Building a superpotential for a charge screened by an exponential cloud, one function at a time

In the continuum in three dimensions, H = −½∇² + V(r) in atomic units, with V(r) = −(1/r + 0.25)e^(−0.5r). Bound the lowest level E with ℓ = 0 by factorizing H. Errors are relative to the binding energy.

Bounds are rounded outwards (lower ones down, upper ones up). Errors come from the printed numbers, unless stated otherwise.

For ℓ = 0 and any φ(r), let A = d/dr − 1/r + φ. On reduced radial functions H = ½A†A + L, where L = V + ½(φ′ + 2φ/r − φ²), so E ≥ inf L (Barta), as A†A ≥ 0. If the solution of Au = 0 has a finite norm and energy, it gives the upper bound ⟨L⟩. Maximizing inf L is a convex problem. Of 27 candidate terms, each step adds the one that does best and can be rounded and proved in interval arithmetic, with near ties going to the shorter formula. A few of the others, picked by rank, are compared with it, using unrounded and uncertified optima. The tables give each step's bounds, L at a few radii, and the time to round and prove the lower bound. Errors are measured from the middle of the node count's interval.

1. Alone, 1/(5 + r) leaves an error of 27%. Using e^(−0.2r) instead would make it 1.2 times as large, and using a constant instead would make it 3.2 times as large. With φ = 6/(5 + r), L = 6/(r(5 + r)) − e^(−0.5r)/r − 0.25e^(−0.5r) − 21/(5 + r)² ≥ −0.342, tightest at r ≈ 0.96. Here u = r (5 + r)⁻⁶.
2. Adding r e^(−0.2r) removes 98% of the error. That gain would be 95% as large with r/(25 + r²), 87% with a constant and under 1% with 1/r. With φ = 5.014/(5 + r) + 0.1787r e^(−0.2r), L = 0.26805e^(−0.2r) − 0.01787r e^(−0.2r) + 5.014/(r(5 + r)) − 0.015966845r²e^(−0.4r) − e^(−0.5r)/r − 0.25e^(−0.5r) − 0.8960018r e^(−0.2r)/(5 + r) − 15.077098/(5 + r)² ≥ −0.2701, tightest at r ≈ 0.48 and 1.9. Here u = r (5 + r)^(−5.014) exp(4.4675e^(−0.2r) + 0.8935r e^(−0.2r)).
3. Adding a constant removes 38% of the error. That gain would be 43% as large with r/√(4 + r²), 24% with e^(−0.2r) and under 1% with 1/r. With φ = 3.5/(5 + r) + 0.116r e^(−0.2r) + 0.3047, L = 0.3047/r − 0.046421045 + 0.174e^(−0.2r) − 0.0469452r e^(−0.2r) + 3.5/(r(5 + r)) − 1.06645/(5 + r) − 0.006728r²e^(−0.4r) − e^(−0.5r)/r − 0.25e^(−0.5r) − 0.406r e^(−0.2r)/(5 + r) − 7.875/(5 + r)² ≥ −0.26953, tightest at r ≈ 0.59 and 2.5.
4. Adding r e^(−0.5r) removes 99.5% of the error. That gain would be 98% as large with r/√(25 + r²). With φ = 1.55/(5 + r) + 0.02131r e^(−0.2r) + 0.69003 + 0.028169r e^(−0.5r), φ′ = −1.55/(5 + r)² + 0.004262(5 − r)e^(−0.2r) + 0.0140845(2 − r)e^(−0.5r) and L ≥ −0.2685894, tightest at r ≈ 1.5 and 3.4.

A validated node count gives −0.268584705 < E < −0.268584704.
step | lower | error | upper | error | L(0.2) | L(0.68) | L(1.4) | L(2.5) | L(5) | time
1 | −0.342 | 27% | −0.2597 | 3.3% | 0.242 | −0.322 | −0.322 | −0.240 | −0.127 | 10 ms
2 | −0.2701 | 0.56% | −0.268499 | 0.032% | −0.2664 | −0.2697 | −0.2697 | −0.2692 | −0.2405 | 40 ms
3 | −0.26953 | 0.35% | −0.268573 | 0.0044% | −0.26135 | −0.26946 | −0.26872 | −0.26950 | −0.2576 | 70 ms
4 | −0.2685894 | 0.0017% | −0.2685847009 | 1.3×10⁻⁶% | −0.2685659 | −0.2685864 | −0.2685892 | −0.2685860 | −0.268483 | 0.1 s

Refitting without one term multiplies the final unrounded error by 52000 (1/(5 + r)), 390 (r e^(−0.2r)), 310 (a constant) and 210 (r e^(−0.5r)). At step 4 the dual optimum (uncertified), the lowest-energy distribution that these terms can't rule out, puts probabilities 0.1797, 0.6546 and 0.1657 at r ≈ 0.393, 1.41 and 3.44. Its ⟨r⟩ ≈ 1.56 and ⟨V⟩ ≈ −0.739 compare with the true 1.57 and −0.739.